Jaynes–Cummings–Hubbard model on the stacked triangular lattice at filling 1/2

Each site of the infinite stacked triangular lattice (triangular layers directly above one another) holds any number of photons a, and one two-level atom with lowering operator σ, so that n = a†a + σ†σ counts excitations. A site has 6 in-plane bonds and 2 interlayer bonds.
H = −Σ_in-plane K_ij − ½ Σ_interlayer K_ij + Σ u_i, with K_ij = a_i†a_j + h.c. and u = −30(a†σ + σ†a).
Bound e, the lowest energy per site at mean density ⟨n⟩ = 1/2.

Bounds and percentage ranges are rounded outwards (lower ends down, upper ends up). Gaps and other percentages come from the printed numbers.

Anderson's bound writes H as a sum of overlapping cluster Hamiltonians h, each at least its lowest level. A chemical potential handles the density: replacing u by v = u + 30n shifts e by 15. Each h conserves N = Σ n, so small N can be diagonalized (levels at or near the minimum are rounded down, to certified floors). For the tail of large N, h is bounded by a sum of one-site floors, since ±K_ij ≤ n_i + n_j, and a tangent to the lower polariton, −30√n, gives u ≥ −67/4 − (900/67)n.
An in-plane bond has h = −K₁₂ + (1/7)(v₁ + v₂). On |σ, σ⟩, |a, σ⟩, |a, a⟩, |aσ, 0⟩, |a², 0⟩ (symmetrized) it is [60/7, −(30/7)√2, 0, 0, 0; −(30/7)√2, 60/7, −(30/7)√2, −1, 0; 0, −(30/7)√2, 60/7, 0, −2; 0, −1, 0, 60/7, −(30/7)√2; 0, 0, −2, −(30/7)√2, 60/7]. For N = 0…3 the lowest levels are 0, −0.5291, −0.506, 0.752. For whole n the floor is (641/469)n − 67/28 ≥ 1.3n − 67/28 on each end, so h ≥ 1.3N − 67/14, which is at least 0.4142 from N = 4 on.
An interlayer bond has 1/2 times the h of an in-plane bond.
So e ≥ −15 + 3 × (−0.5291) − 0.2646 ≥ −16.852.

Trial states bound e from above. The best Gutzwiller product of one-site states that was found has probabilities P(0), P(1), … ≈ 0.518, 0.465, 0.017, <0.001, … with |⟨a⟩| = 0.47 and |⟨σ⟩| = 0.38. From its unrounded amplitudes, on-site energy −14.6411 and hopping −1.5677 give e ≤ −16.208. Products of clusters of 2 sites, holding 1/6 of the in-plane bonds, give −16.213. Those of 3 sites, holding 1/3 of the in-plane bonds, give −16.218. Those of 4 sites, holding 5/12 of the in-plane bonds, give −16.221.

In the table, a cluster's bonds first have equal weights within a class, each with its share of its ends. Then each u, n and bond gets its own weight. The chemical potential is optimized for every entry. Sectors up to the listed N (lower for a row's smaller clusters) are certified one by one, on symmetric states, which hold the lowest level by Perron–Frobenius. Gaps from the reweighted bounds to −16.221 are relative to T = 1.57, the size of the hopping energy in the cluster product.
clusters | sites | N ≤ | states in the largest sector | e ≥ (equal) | e ≥ (reweighted) | gap | seconds
bonds | 2, 2 | 18 | 37 | −16.852 | −16.852 | 40% | 0.1
pairs of adjacent bonds of one class | 3, 3 | 7 | 106 | −16.527 | −16.526 | 19% | 0.4
triangles + interlayer bonds | 3, 2 | 7 | 40 | −16.553 | −16.547 | 21% | 0.09
two triangles on one bond + interlayer bonds | 4, 2 | 8 | 421 | −16.549 | −16.540 | 20% | 0.5

For the pairs of adjacent bonds of one class, leaving the weights of n or of u unoptimized gives −16.527 or −16.527. With all weights free, also making equivalent sites agree on every P(n) up to n = 4 adds nothing visible. Thus −16.526 ≤ e ≤ −16.221, and the Gutzwiller bound is too high by 0.82% to 21% of T.

With the hopping scaled by s, using reweighted pairs of adjacent bonds of one class:
s | e ≥ | Gutzwiller e ≤
1/4 | −15.329 | −15.237
1/2 | −15.696 | −15.515
3/4 | −16.096 | −15.839
5/4 | −16.984 | −16.621
3/2 | −17.465 | −17.072
2 | −18.490 | −18.069
As e is concave in s, the true hopping energy at s = 1 is at least (−18.49 + 16.221)/1 = −2.269 and at most (−16.221 + 15.329)/0.75 < −1.189.